Can H₇⁶⁺ as a pentagonal bipyramid hold together at any size?

Nuclei 1–5 (charge 1) are at height z = 0, 0.85a from the z axis, at azimuths 0°, 72°, …, 288°; nucleus 6 (charge 1) is at (0,0,a); nucleus 7 (charge 1) is at (0,0,−a). They are held fixed. An electron in ℝ³, at distances r₁, …, r₇ from them, has H = −½Δ − 1/r₁ − … − 1/r₇ in atomic units. Does its ground energy E(a), plus the nuclear repulsion, ever fall below hydrogen's −0.5? If the charges are multiplied by t, below which t* does some size fall under the scaled atom's −0.5t²?

Bounds are rounded outwards (lower ones down, upper ones up), with coefficients of −1/a² rounded up and sizes after "up to" rounded down. The gap comes from the printed bounds.

The point group D₅h makes the sites within {1–5} and {6,7} equivalent. The repulsion is u/a with u = 5/0.999 + 10/1.31 + 5/1.62 + 1/2, which with exact distances is between 16.2 and 16.3. So H₇⁶⁺ can be bound only where B = a(−0.5 − E) exceeds u.

Large a. For any vector field F, ‖∇ψ + Fψ‖² ≥ 0 shows that E is above the least value of W = potential + ½div F − ½F². Take F radial, of size Z(1 − r²/(0.49a)²), within 0.49a of each nucleus Z, and zero elsewhere. There the other charges Z′, at distances xa, attract by at most Φ/a + Gr/a², with Φ = Σ Z′/x and G = Σ Z′/(x(x − 0.49)). So W ≥ −Z²/2 − Φ/a − Gr/a² + (Z²r²/2 − 2Zr)/(0.49a)². Minimizing over r leaves −Z²/2 − Φ/a − (2 + 0.2401G/Z)²/(0.4802a²). Outside, W is harmonic, and it jumps up on leaving a sphere, so it is no lower. With exact distances and Φ and G rounded up, E is above the least of these:
site 1: Φ = 2/0.999 + 2/1.31 + 2/1.62 ≈ 4.77 and G = 2/(0.999×0.509) + 2/(1.31×0.822) + 2/(1.62×1.13) ≈ 6.89, giving −0.5 − 4.77/a − 27.9/a²;
site 6: Φ = 5/1.31 + 1/2 ≈ 4.31 and G = 5/(1.31×0.822) + 1/(2×1.51) ≈ 4.97, giving −0.5 − 4.31/a − 21.3/a².

Small a. E rises with a (Lieb–Simon) from the united atom's −24.5, so B ≤ u up to a = 16.2/24 ≥ 0.67. Birman–Schwinger floors carry that on. They keep 2 shells of Sturmians a site, and overstate the attraction by giving all later shells the next one's strength, 1/3:
E(0.67) ≥ −7.99 covers a ≤ 16.2/7.49, so up to 2.1.
E(2.1) ≥ −4.58 covers a ≤ 16.2/4.08, so up to 3.9.
From 3.9 on, the large-a formula gives B ≤ 12.0 ≤ 16.2. So no size of this H₇⁶⁺ is bound. With 1 shell the steps only get to 2.1. It takes 2 steps with 2 shells (20 ms) and 2 steps with 3 shells (20 ms).

Charges times t, at size a/t, have t² times the energy and t³ times the repulsion, so t* = sup B/u. (Below it the cluster beats one atom and bare nuclei, though it may still break up in other ways.) The floors below use 19 shells, or where starred Neumann bracketing with a sphere around each nucleus. Between rows E rises, and a²E lies above its chord, being a minimum of functions linear in a. That gives a ceiling on B throughout the stretch from the row before. The last column, from Gaussians, is uncertified.
a | E ≥ | B ≤ | B ≤, throughout | B ≈
0.5 | −9.573 | 4.54 | 4.79 | 4.54
1 | −5.852 | 5.36 | 5.36 | 5.35
1.5 | −4.246 | 5.62 | 5.62 | 5.62
2 | −3.346 | 5.70 | 5.70 | 5.69
2.5 | −2.769 | 5.68 | 5.70 | 5.67
3 | −2.369 | 5.61 | 5.68 | 5.60
4 | −1.852 | 5.41 | 5.61 | 5.40
5 | −1.541 | 5.21 | 5.41 | 5.19
6 | −1.342 | 5.06 | 5.21 | 5.01
8 | −1.122 | 4.98 | 5.09 | 4.84
10 | −1.009 | 5.09 | 5.11 | 4.79
12 | −0.9427 | 5.32 | 5.32 | 4.77
15 | −0.8888 | 5.84 | 5.84 | 4.77
20 | −0.8078* | 6.16 | 6.22 | 4.76
Beyond 20, the large-a formula gives B ≤ 6.17. At a = 2 a Sturmian trial function has E ≤ −3.343, so B reaches 5.68. The ceiling 6.22 comes from 15 ≤ a ≤ 20, where B is really about 4.76, so most of the slack there is in the floors. So 5.68/16.3 ≤ t* ≤ 6.22/16.2, or t* is in [0.348, 0.384], a gap of 10% of the lower end.